Barta's bound for the Heisenberg model on a 15-site fragment of the simple cubic lattice

For 15 spins 1/2, H = Σ Sᵢ·Sⱼ over 24 bonds: 1–2, 1–3, 1–6, 2–4, 2–7, 3–4, 3–5, 3–8, 4–9, 5–10, 6–7, 6–8, 6–12, 7–9, 8–9, 8–10, 8–13, 9–11, 9–14, 10–11, 10–15, 12–13, 13–14, 13–15. Bound the lowest energy E with total Sᶻ = 3/2, and the step from E to the lowest energy with Sᶻ = 5/2.

Bounds are rounded outwards (lower ones down, upper ones up) unless marked “about”. Errors and the step's range come from the printed bounds.

Rotating the sublattice {2,3,6,9,10,13} by π about z (Marshall) makes every exchange element −1/2, so E ≥ min Hψ/ψ for any ψ > 0 on the 5005 configurations with 6 spins down. By Lieb–Mattis the ground state has spin (9 − 6)/2 = 3/2, so E is its energy. If a counts antiparallel bonds, ψ = 1 has Hψ/ψ = 6 − a. As a is at most 24 and averages 24×2×6×9/(15×14) = 432/35, −18 ≤ E ≤ −6.342.

Take ψ = tᵃ with t = 1.25. Exchanging an antiparallel bond's spins adds −½t^(the change in a) to the diagonal energy. The worst configuration at each a:
a | configurations | down spins of the worst | Hψ/ψ
24 | 1 | {2,3,6,9,10,13} | −6 − ½(11t⁻⁴ + 6t⁻⁵ + 2t⁻⁶ + 4t⁻⁷ + t⁻⁸) ≥ −10.002
20 | 11 | {3,4,6,9,10,13} | −4 − ½(t⁴ + t⁻¹ + 2t⁻² + 4t⁻³ + 7t⁻⁴ + t⁻⁵ + t⁻⁶ + 3t⁻⁷) ≥ −9.328
19 | 13 | {1,4,6,9,10,13} | −3.5 − ½(2t + 2 + t⁻¹ + 3t⁻² + 3t⁻³ + 6t⁻⁴ + 2t⁻⁵) ≥ −9.435
18 | 43 | {3,4,6,7,10,13} | −3 − ½(2t² + 2 + 2t⁻¹ + 4t⁻² + 2t⁻³ + 4t⁻⁴ + 2t⁻⁵) ≥ −9.302
17 | 99 | {2,3,8,9,10,13} | −2.5 − ½(t⁷ + 1 + t⁻¹ + 9t⁻² + 3t⁻³ + 2t⁻⁴) ≥ −9.842
16 | 185 | {2,3,6,8,10,13} | −2 − ½(t⁸ + 2 + 2t⁻¹ + 8t⁻² + 2t⁻³ + t⁻⁴) ≥ −10.058
15 | 437 | {2,4,6,8,10,13} | −1.5 − ½(t⁴ + t³ + t² + t + 5 + 2t⁻¹ + 4t⁻²) ≥ −9.684
14 | 666 | {2,6,8,10,11,13} | −1 − ½(t⁵ + t⁴ + t³ + t² + 3 + 2t⁻¹ + 5t⁻²) ≥ −9.405
13 | 820 | {2,3,4,8,10,13} | −0.5 − ½(t⁵ + 2t⁴ + t² + t + 5 + 3t⁻²) ≥ −9.334
12 | 959 | {1,3,6,8,10,13} | −½(t⁸ + t⁴ + 2t³ + 4 + 4t⁻²) ≥ −9.435
11 | 775 | {3,4,8,9,11,13} | 0.5 − ½(t⁵ + 2t⁴ + 2t³ + 2t² + t + 2 + t⁻²) ≥ −8.928
10 | 534 | {1,3,6,8,10,11} | 1 − ½(t⁵ + 2t⁴ + 3t³ + 2t² + 2) ≥ −8.460
9 | 311 | {6…11} | 1.5 − ½(2t⁵ + 2t⁴ + 2t³ + 3t²) ≥ −8.291
8 | 108 | {1,3,5,6,8,10} | 2 − ½(t⁶ + 2t⁵ + t⁴ + t³ + 3t²) ≥ −7.501
7 | 35 | {1…5,15} | 2.5 − ½(t⁷ + t⁶ + t⁵ + t⁴ + 2t² + 1) ≥ −6.601
6 | 8 | {2,4,7,9,11,14} | 3 − ½(t⁸ + 2t⁵ + 3t⁴) ≥ −6.695
So E ≥ −10.058. Raising t worsens the row a = 16, and lowering it a = 24. Numerically, those values of a hold 9.1% and 27% of the true state's weight.

For comparison, H is the sum of the stars of 3, 4 and 5 bonds around {2,3,6,9,10,13}, with the minima −(3 + 2)/4, −(4 + 2)/4 and −(5 + 2)/4, so E ≥ −1.25 − 4×1.5 − 1.75 = −9.

The eigenvector certifies −8.51295 ≤ E ≤ −8.51294. Barta's and Rayleigh's bounds, each optimized, with parameters counted after symmetry and errors relative to that upper end:
  tᵃ (1 parameter): −10.033 (18%) and −7.994 (6.1%)
  a factor per bond and site (22 parameters, 0.1 s): −9.019 (5.9%) and −8.282 (2.7%)
  + pairs at distance 2 (45 parameters, 0.5 s): −8.925 (4.8%) and −8.376 (1.6%)
  + all pairs (59 parameters, 0.7 s): −8.880 (4.3%) and −8.394 (1.4%)
Rayleigh's best t is about 1.406, and at its unrounded value Barta's bound is about −16.0.

With 5 spins down, such functions give [−7.755, −7.271]. So by them alone the step lies between −7.755 + 8.394 = 0.639 and −7.271 + 8.88 = 1.609. That sector's eigenvector certifies [−7.31771, −7.31770], and the two eigenvectors narrow the difference to [1.19523, 1.19525].